The best order of 7 unequal ions in a quartic well

7 classical particles move on the x axis: 4 of kind A (charge q = 1, trap energy 0.25x⁴), 2 of kind B (charge q = 6, trap energy 1.5x⁴) and 1 of kind C (charge q = 9, trap energy 2.25x⁴). A pair at distance r adds qq′/r. Find the order in the ground state, and enclose its energy E₀.

Bounds, including the cost of other orders, are rounded outwards (lower ones down, upper ones up), and the closest rival's energy down and its slack up. Percentages come from the printed bounds.

In a fixed order each pair energy is convex in x′ − x, so it lies above its tangent at trial positions, a constant force qq′/r². The particles then decouple. With G the net force on one from the others, minimizing qx⁴/4 − Gx gives E ≥ E_trial − Σ [qx⁴/4 − Gx + ¾(G⁴/q)^(1/3)] for that whole order. Take ABBAACA at −2.38, −1.64, −0.51, 0.22, 0.6, 1.45, 2.35. For each later particle, a row gives the distance, the pair energy and the force on that particle.
A₁ | 0.74, 8.108, 10.957 | 1.87, 3.209, 1.716 | 2.6, 0.385, 0.148 | 2.98, 0.336, 0.113 | 3.83, 2.35, 0.614 | 4.73, 0.211, 0.045
B₂ | 1.13, 31.858, 28.193 | 1.86, 3.226, 1.734 | 2.24, 2.679, 1.196 | 3.09, 17.476, 5.656 | 3.99, 1.504, 0.377
B₃ | 0.73, 8.219, 11.259 | 1.11, 5.405, 4.87 | 1.96, 27.551, 14.057 | 2.86, 2.098, 0.734
A₄ | 0.38, 2.632, 6.925 | 1.23, 7.317, 5.949 | 2.13, 0.469, 0.22
A₅ | 0.85, 10.588, 12.457 | 1.75, 0.571, 0.327
C₆ | 0.9, 10, 11.111
particle | G | qx³ | slack
A₁ | −13.593 | −13.481 | 0.00037
B₂ | −26.199 | −26.466 | 0.00074
B₃ | −1.011 | −0.796 | 0.0047
A₄ | 0.047 | 0.011 | 0.0030
A₅ | 0.32 | 0.216 | 0.0046
C₆ | 27.622 | 27.438 | 0.00030
A₇ | 12.814 | 12.978 | 0.00081
The rows' pair energies sum to 14.599 + 56.743 + 43.273 + 10.418 + 11.159 + 10, and the trap adds 36.577. The minimum for ABBAACA is therefore in [182.754, 182.770].

trial for ABBAACA | lower | upper | gap/E₀
equal spacing 0.8 from −2.4, matched to the equilibrium | 67 | 192 | 68%
equilibrium rounded to 0.1 | 179.5 | 183.2 | 2.0%
equilibrium rounded to 0.01 | 182.754 | 182.770 | 0.0088%
equilibrium rounded to 0.001 | 182.76792 | 182.76824 | 0.00018%

The closest rival, ABABACA, taken at −2.378, −1.637, −0.937, −0.212, 0.561, 1.452, 2.348, has the unbalanced forces −0.015, −0.004, 0.019, 0.02, 0.018, −0.073, 0.01, so it can't go below its energy less its slack, 182.878 − 0.001 = 182.877. Certifying all 54 orders (up to reflection) at their equilibria, in interval arithmetic, took 0.1 s. The table has the lowest 14 and the highest two.
rank | order | spacings | E, at least
1 | ABBAACA | 0.74, 1.13, 0.73, 0.38, 0.85, 0.90 | 182.76821
2 | ABABACA | 0.74, 0.70, 0.72, 0.77, 0.89, 0.90 | 182.878
3 | AABBACA | 0.37, 0.67, 1.16, 0.78, 0.90, 0.90 | 183.341
4 | AACABBA | 0.38, 0.82, 0.92, 0.79, 1.15, 0.75 | 183.357
5 | ACAABAB | 0.89, 0.84, 0.38, 0.72, 0.70, 0.69 | 183.431
6 | ACAAABB | 0.89, 0.82, 0.35, 0.35, 0.70, 1.10 | 183.438
7 | ABABAAC | 0.74, 0.69, 0.71, 0.71, 0.37, 0.83 | 183.661
8 | AACAABB | 0.38, 0.81, 0.86, 0.38, 0.73, 1.12 | 183.682
9 | ABAABCA | 0.74, 0.67, 0.36, 0.71, 1.36, 0.90 | 183.734
10 | AABABCA | 0.37, 0.67, 0.72, 0.75, 1.38, 0.90 | 183.739
11 | ABBAAAC | 0.74, 1.11, 0.70, 0.35, 0.35, 0.81 | 183.82
12 | AABABAC | 0.37, 0.66, 0.71, 0.73, 0.76, 0.87 | 183.93
13 | AACABAB | 0.38, 0.81, 0.91, 0.78, 0.71, 0.69 | 183.95
14 | ABAABAC | 0.74, 0.66, 0.35, 0.69, 0.75, 0.86 | 183.99
53 | AAABCAB | 0.35, 0.33, 0.65, 1.39, 0.88, 0.72 | 187.50
54 | AAAABCB | 0.34, 0.31, 0.31, 0.64, 1.42, 1.31 | 188.52
The first equilibrium's energy is at most 182.76822. So 182.76821 ≤ E₀ ≤ 182.76822, and the ground state is ABBAACA. Any inequivalent order costs at least 0.10 more, about 0.055% of E₀.